Ground-state bootstrap of an anharmonic well in a magnetic field

A spinless particle of unit mass and charge moves in ℝ², with ħ = 1, in a uniform field B = 3 across the plane. H = ½(p − A)² + V, with A = ½B(−y, x) and
  V = 0.5(x² + y²) + 0.25(x² + y²)² − 0.5x²y².
Bound the ground energy E₀ on both sides.

Bounds, including those on V and trial energies, are rounded outwards (lower ones down, upper ones up). Widths, growth factors and percentages come from the printed numbers, and keep two significant digits.

Expanded,
  H = 0.5p_x² + 0.5p_y² − 1.5xp_y + 1.5yp_x + 0.25x⁴ + 0.25y⁴ + 1.625x² + 1.625y².
Means are averaged over the symmetries (x, y) → (−x, −y); y → −y with complex conjugation; (x, y) → (y, −x). The equations of motion are
  i[H, x] = p_x + 1.5y
  i[H, y] = p_y − 1.5x
  i[H, p_x] = 1.5p_y − x³ − 3.25x
  i[H, p_y] = −1.5p_x − y³ − 3.25y
and stationarity gives
  O = xp_x: ⟨p_x²⟩ + 1.5⟨xp_y⟩ + 1.5⟨yp_x⟩ − ⟨x⁴⟩ − 3.25⟨x²⟩ = 0
  O = yp_y: ⟨p_y²⟩ − 1.5⟨xp_y⟩ − 1.5⟨yp_x⟩ − ⟨y⁴⟩ − 3.25⟨y²⟩ = 0
No operator lowers the ground energy, so ⟨O†[H, O]⟩ ≥ 0:
  O = x − iy: −⟨xp_y⟩ + ⟨yp_x⟩ + 1.5⟨x²⟩ + 1.5⟨y²⟩ + 1 ≥ 0
  O = p_x + ip_y: −1.5⟨p_x²⟩ − 1.5⟨p_y²⟩ + ⟨x³p_y⟩ − ⟨y³p_x⟩ + 3.25⟨xp_y⟩ − 3.25⟨yp_x⟩ + 1.5⟨x²⟩ + 1.5⟨y²⟩ + 3.25 ≥ 0
  O = p_x − ip_y: 1.5⟨p_x²⟩ + 1.5⟨p_y²⟩ − ⟨x³p_y⟩ + ⟨y³p_x⟩ − 3.25⟨xp_y⟩ + 3.25⟨yp_x⟩ + 1.5⟨x²⟩ + 1.5⟨y²⟩ + 3.25 ≥ 0
  O = p_x − ix: −⟨p_x²⟩ + 1.5⟨xp_y⟩ − 1.5⟨yp_x⟩ − ⟨x⁴⟩ − 1.75⟨x²⟩ + 2.125 ≥ 0
  O = p_y − iy: −⟨p_y²⟩ + 1.5⟨xp_y⟩ − 1.5⟨yp_x⟩ − ⟨y⁴⟩ − 1.75⟨y²⟩ + 2.125 ≥ 0

The lowest Landau level and V ≥ −0.001, which a sum of squares proves, give E₀ ≥ 1.499. With mixed moments, H equals 1.833 + Σ v†Gv, where the positive pivots of G's Gaussian elimination show that it is a sum of squares:
  v = (y², x², 1), G = [0.25, 0, −0.0675; 0, 0.25, −0.0675; −0.0675, −0.0675, 0.041], pivots ≈ 0.25, 0.25, 0.0046
    v†Gv = 0.25x⁴ + 0.25y⁴ − 0.135x² − 0.135y² + 0.041
  v = (p_y, ip_x, iy, x), G = [0.5, −0.4, −0.937, −0.75; −0.4, 0.5, 0.75, 0.937; −0.937, 0.75, 1.76, 1.41; −0.75, 0.937, 1.41, 1.76], pivots ≈ 0.50, 0.18, 0.0041, 6.0×10⁻⁴
    v†Gv = 0.5p_x² + 0.5p_y² − 1.5xp_y + 1.5yp_x + 1.76x² + 1.76y² − 1.874
So E₀ ≥ 1.833.

By themselves, squares O†O with O above weight 2 add nothing, since their leading terms can't cancel. They count in the rows that impose both ⟨O†O⟩ ≥ 0 and ⟨O†[H, O]⟩ ≥ 0. The weights are 1 for x and y and 2 for each momentum. The table has the least and greatest ⟨H⟩ that the constraints allow, for all O up to a weight, from exactly checked semidefinite duals. The width between them is relative to E₀ − min V ≈ 1.90.

constraints | free moments | lower | upper | width | seconds
squares only | 5 | 1.839 | none | — | 0.01
both, weight 2 | 5 | 1.839 | 2.03 | 0.10 | 0.04
both, weight 3 | 10 | 1.90449 | 1.9081 | 0.0019 | 0.06
both, weight 4 | 16 | 1.90461843 | 1.904631 | 6.6×10⁻⁶ | 0.1
both, weight 5 | 25 | 1.90461876 | 1.90461878 | 1.1×10⁻⁸ | 0.4

A trial state with 46 oscillator states a mode gives E₀ ≤ 1.90461877. With constraints left out at weight 3, each bound's distance from the opposite end of the best interval, [1.90461876, 1.90461877], grows by the factor in brackets:

restriction | lower | upper
momenta appear in no product | 1.9007 (×30) | 2.02 (×33)
no O above weight 2 mixes variables | 1.90409 (×4.1) | 1.9092 (×1.3)
⟨O†[H, O]⟩ ≥ 0 only to weight 2, stationarity kept | 1.839 (×510) | 2.03 (×36)
⟨O†O⟩ only to weight 2 | 1.839 (×510) | 2.02 (×33)

With ⟨H⟩ at most the trial state's energy, the constraints bound other means, beside uncertified values.

mean of | certified at weight 3 | an optimum with squares only
L = xp_y − yp_x | [0.00079, 0.00167] | 0 within 10⁻⁴
x² + y² | [0.50179, 0.50248] | 0.53
(x² + y²)² | [0.4939, 0.4972] | 0.28

The trial states (x + iy)ᵐ exp(−(x² + y²)/4v) have energies
  m = 0: 0.25/v + 3.25v + 1.5v² ≤ 1.907 at v = 0.25
  m = 1: 0.5/v − 1.5 + 6.5v + 4.5v² ≤ 2.403 at v = 0.24
At B = 0, weight 3 and a trial state put the ground energy in [1.24124, 1.24186], so the diamagnetic shift is in [0.662758, 0.663379]. Keeping the zero-field state adds B²⟨x² + y²⟩/8 ≈ 0.798, which is 20% above the shift's upper bound. In other fields, at weight 3:

B | E₀ | ⟨xp_y − yp_x⟩
1.5 | [1.4301, 1.4371] | [−0.0009, 0.0072]
4.5 | [2.5205, 2.5225] | [−0.0001, 0.0079]
6 | [3.1986, 3.1998] | [−0.0001, 0.0070]